Bounds from concavity in the spinless t–V model on a branched chain with four sites per cell at n = 1/4

Spinless fermions move on an infinite one-dimensional lattice with sites A, B, C and D in each cell. Each cell's bonds, with the far end's cell offset in brackets, are of four types:
  α: A–B
  β: A–C
  γ: B–D
  δ: C–C(1)
Coordination numbers are 2 for A and B, 3 for C, and 1 for D.

  H = Σ_bonds [−t T_ij + V n_i n_j],

with T_ij = c†_i c_j + h.c. and n_i = c†_i c_i. Here t = 1 and V = 1. There are n = 1/4 fermions per site, or 1 per cell, and e is the ground-state energy per site. What do energy bounds at other values of V prove about w = ⟨∂H/∂V⟩ per site, in any ground state at V = 1?

Bounds on e and w are rounded outwards (lower ones down, upper ones up). Gaps come from the printed numbers.

Here w = 0.25⟨n_i n_j on α bonds⟩ + 0.25⟨n_i n_j on β bonds⟩ + 0.25⟨n_i n_j on γ bonds⟩ + 0.25⟨n_i n_j on δ bonds⟩, averaged over equivalent terms. The ground state at V = 1 is a trial state at any other V, so e(V) ≤ e(1) + (V − 1)w. A lower bound at a larger V therefore limits w from below, and one at a smaller V from above.

Lower bounds come from Anderson's argument. In a symmetry-averaged state equivalent terms have equal means, so one cell of H − μ Σ n_i has the same mean as any cluster operator h with the same total coefficient for each type of term. That mean is at least the lowest level of h over all particle numbers. The coefficients are optimized on the sites C0 A1 B1 C1 D1 C2, and then on A0 B0 C0 D0 A1 B1 C1 D1 A2 B2 C2 D2 C3, in 2 s a point. Sites are named by position, so B1 is site B of cell 1. Upper bounds are from matrix-product states of bond dimension up to 56. The gap between the two is given relative to the energy that the upper bound gains over uncorrelated sites, filled at random.

At V = 1, with sites numbered from 1 as listed, the coefficients on six sites, at μ = −1.21, round to
  h = −T_23 − T_24 − T_35 − (T_14 + T_46)/2 + n_2 n_3 + n_2 n_4 + n_3 n_5 + (n_1 n_4 + n_4 n_6)/2 + 1.21 n_2 + 1.21 n_3 + 0.18(n_1 + n_6)/2 + 1.03 n_4 + 1.21 n_5.
With 0, 1, 2, … fermions the lowest levels are about 0.00, −0.622, −0.622, −0.43, 0.86, 4.11, 8.84. The proved minimum gives e ≥ [−0.6219 − 1.21]/4 ≥ −0.4580.

At V = 2, the coefficients on six sites, at μ = −1.12, round to
  h = −T_23 − T_24 − T_35 − (T_14 + T_46)/2 + 2 n_2 n_3 + 2 n_2 n_4 + 2 n_3 n_5 + 2(n_1 n_4 + n_4 n_6)/2 + 1.12 n_2 + 1.12 n_3 + 0.14(n_1 + n_6)/2 + 0.98 n_4 + 1.12 n_5.
The levels are about 0.00, −0.683, −0.685, −0.45, 1.12, 5.87, 12.48. The proved minimum gives e ≥ [−0.6853 − 1.12]/4 ≥ −0.4514. A separate certificate, not shown, has less rounded coefficients, and its own minimum over all particle numbers gives −0.4511.

The table's other lower bounds, including all those on 13 sites, come from separate certificates that are not shown. Unless stated otherwise, what follows uses the better lower bound in each row.
V | lower bound, 6 sites | lower bound, 13 sites | upper bound | uncorrelated sites | gap
0 | −0.4701 | −0.4578 | – | – | –
0.25 | −0.4663 | −0.4532 | – | – | –
0.5 | −0.4631 | −0.4494 | −0.4425 | 0.0313 | 1.5%
0.75 | −0.4604 | −0.4462 | – | – | –
1 | −0.4580 | −0.4435 | −0.4366 | 0.0625 | 1.4%
1.5 | −0.4541 | −0.4392 | – | – | –
2 | −0.4511 | −0.4359 | −0.4291 | 0.1250 | 1.2%
3 | −0.4467 | −0.4313 | – | – | –
4 | −0.4437 | −0.4282 | – | – | –

The chords from V = 1 are:
  to 0: w ≤ (−0.4366 + 0.4578) ≤ 0.022
  to 0.25: w ≤ (−0.4366 + 0.4532)/0.75 ≤ 0.023
  to 0.5: w ≤ (−0.4366 + 0.4494)/0.5 ≤ 0.026
  to 0.75: w ≤ (−0.4366 + 0.4462)/0.25 ≤ 0.039
  to 1.5: w ≥ (−0.4392 + 0.4366)/0.5 ≥ −0.006
  to 2: w ≥ (−0.4359 + 0.4366) ≥ 0.000
  to 3: w ≥ (−0.4313 + 0.4366)/2 ≥ 0.002
  to 4: w ≥ (−0.4282 + 0.4366)/3 ≥ 0.002
So 0.002 ≤ w ≤ 0.022, from V = 4 and 0. The trial state has 0.010 (uncertified). With six sites the range is −0.003 to 0.034. The short chord to 1.5 is not the best, and over so small a step the gap 0.0069 amounts to 0.014 in w.

At V = 0.5 the best chords go to 3 and 0: w ≥ (−0.4313 + 0.4425)/2.5 ≥ 0.004 and w ≤ (−0.4425 + 0.4578)/0.5 ≤ 0.031, against 0.014 in the trial state.
At V = 2 the best chords go to 4 and 0.5: w ≥ (−0.4282 + 0.4291)/2 ≥ 0.000 and w ≤ (−0.4291 + 0.4494)/1.5 ≤ 0.014, against 0.006 in the trial state.
These two ranges overlap, so they do not prove that w changes at all. Concavity also fills in the table: e(1.25) is at least the average of −0.4435 and −0.4392, so at least −0.4414, and at most −0.4366 + 0.25 × (0.022) ≤ −0.4311.